Gap of a frustration-free condensate with 3 modes

N bosons with annihilators a, b, c have the Hamiltonian H/N, where H = B₁†B₁ + B₂†B₂ + B₃†B₃ + B₄†B₄ + B₅†B₅ + B₆†B₆ and
B₁ = a² − ab
B₂ = a² − b²
B₃ = 2a² − bc
B₄ = 4a² − c²
B₅ = 2ab − ac
B₆ = ac − 2b²
Bound the least nonzero level Δ as N → ∞.

All bounds are rounded outwards (lower ones down, upper ones up). The percentage width comes from the printed bounds.

H is a sum of positive terms hᵢⱼ, one for each pair of particles. On monomials in the creation operators it acts by differentiation, and is an integer matrix. Two particles: H = [[44,−1,0,−2,−2,−8], [−2,5,−2,0,0,0], [0,−2,2,−4,0,0], [−2,0,−2,10,0,0], [−4,0,0,0,1,0], [−8,0,0,0,0,2]] on a²,ab,ac,b²,bc,c². So a pair term has norm at most 45.802.

Upper bounds. A condensate φ on which every B vanishes has zero energy. Move one boson to an eigenvector of the weighted sum of ∇B∇Bᵀ/|φ|². That state is an eigenstate of H/N up to an error of order 1/√N, so each nonzero eigenvalue x is at least Δ. For example, by amplitudes a:b:c,
1:1:2 has [[89,−21,−34], [−21,29,−4], [−34,−4,19]]/6, x(x − 5)(6x − 107) = 0, so Δ ≤ 5.

Lower bounds. H² sums products of pair terms that coincide (≥ 0), share one particle (T) or are disjoint (R ≥ 0). If T + tR ≥ κH for n particles and some fixed t, averaging over the n-subsets of N particles gives T + tR(n − 3)/(N − 3) ≥ κH(N − 2)/(n − 2). For large N the left side is at most H², so Δ ≥ κ/(n − 2). For n = 3, κ is the least generalized eigenvalue away from the zero mode. On the class of connected states on which H acts:
a³,a²b,a²c,ab²,abc,ac²,b³,b²c,bc²,c³: H = [[132,−2,0,−2,−2,−8,0,0,0,0], [−6,54,−4,−2,0,0,−6,−4,−8,0], [0,−4,48,−4,−1,0,0,−2,−4,−24], [−6,−2,−4,20,−2,0,0,0,0,0], [−12,0,−2,−4,8,−4,−12,0,0,0], [−24,0,0,0,−2,6,0,−4,0,0], [0,−2,0,0,−2,0,30,0,0,0], [0,−4,−2,0,0,−4,0,12,0,0], [0,−8,−4,0,0,0,0,0,4,0], [0,0,−8,0,0,0,0,0,0,6]], T = [[11622,−270,8,−184,−170,−728,36,40,16,0], [−810,964,−332,−34,22,48,−180,−76,−80,96], [24,−332,504,−212,1,0,36,4,4,−192], [−552,−34,−212,266,−30,40,0,8,16,96], [−1020,44,2,−60,74,36,−312,8,0,0], [−2184,48,0,40,18,152,24,−24,0,0], [36,−60,12,0,−52,8,600,0,0,0], [120,−76,4,8,4,−24,0,50,0,0], [48,−80,4,16,0,0,0,0,10,0], [0,32,−64,32,0,0,0,0,0,24]], κ = −1.611
That proves nothing.

Lower bounds on Δ as n grows. Knabe's version uses only the n-particle gap ε and the pair term's norm, and the other columns are κ/(n − 2):
n | largest matrix | gap ε of H ≥ | Knabe (ε − 45.802)/(n − 2) | t = 0 | t = 1 | t = 100 | seconds
3 | 10 | 1.439 | none | fails (≈ −1.6) | fails (≈ −1.6) | fails (≈ −1.6) | 0.02
4 | 15 | 3.088 | none | fails (≈ −1.1) | fails (≈ −0.60) | 4.58 | 0.02
5 | 21 | 5.402 | none | fails (≈ −0.69) | 0.165 | 4.88 | 0.02
7 | 36 | 12.09 | none | fails (≈ −0.18) | 1.36 | 4.967 | 0.03
10 | 66 | 27.32 | none | 0.272 | 2.77 | 4.984 | 0.04
15 | 136 | 65.7 | 1.53 | 0.657 | 4.31 | 4.9915 | 0.09
25 | 351 | 116.2 | 3.06 | 0.958 | 4.63 | 4.9954 | 0.7

So 4.9954 ≤ Δ ≤ 5, a width of 0.092% of the upper bound. A worst state (uncertified) at n = 25, t = 100 has mean composition 16:19:65%, against 17:17:67% (100% in all before rounding) for the best condensate above.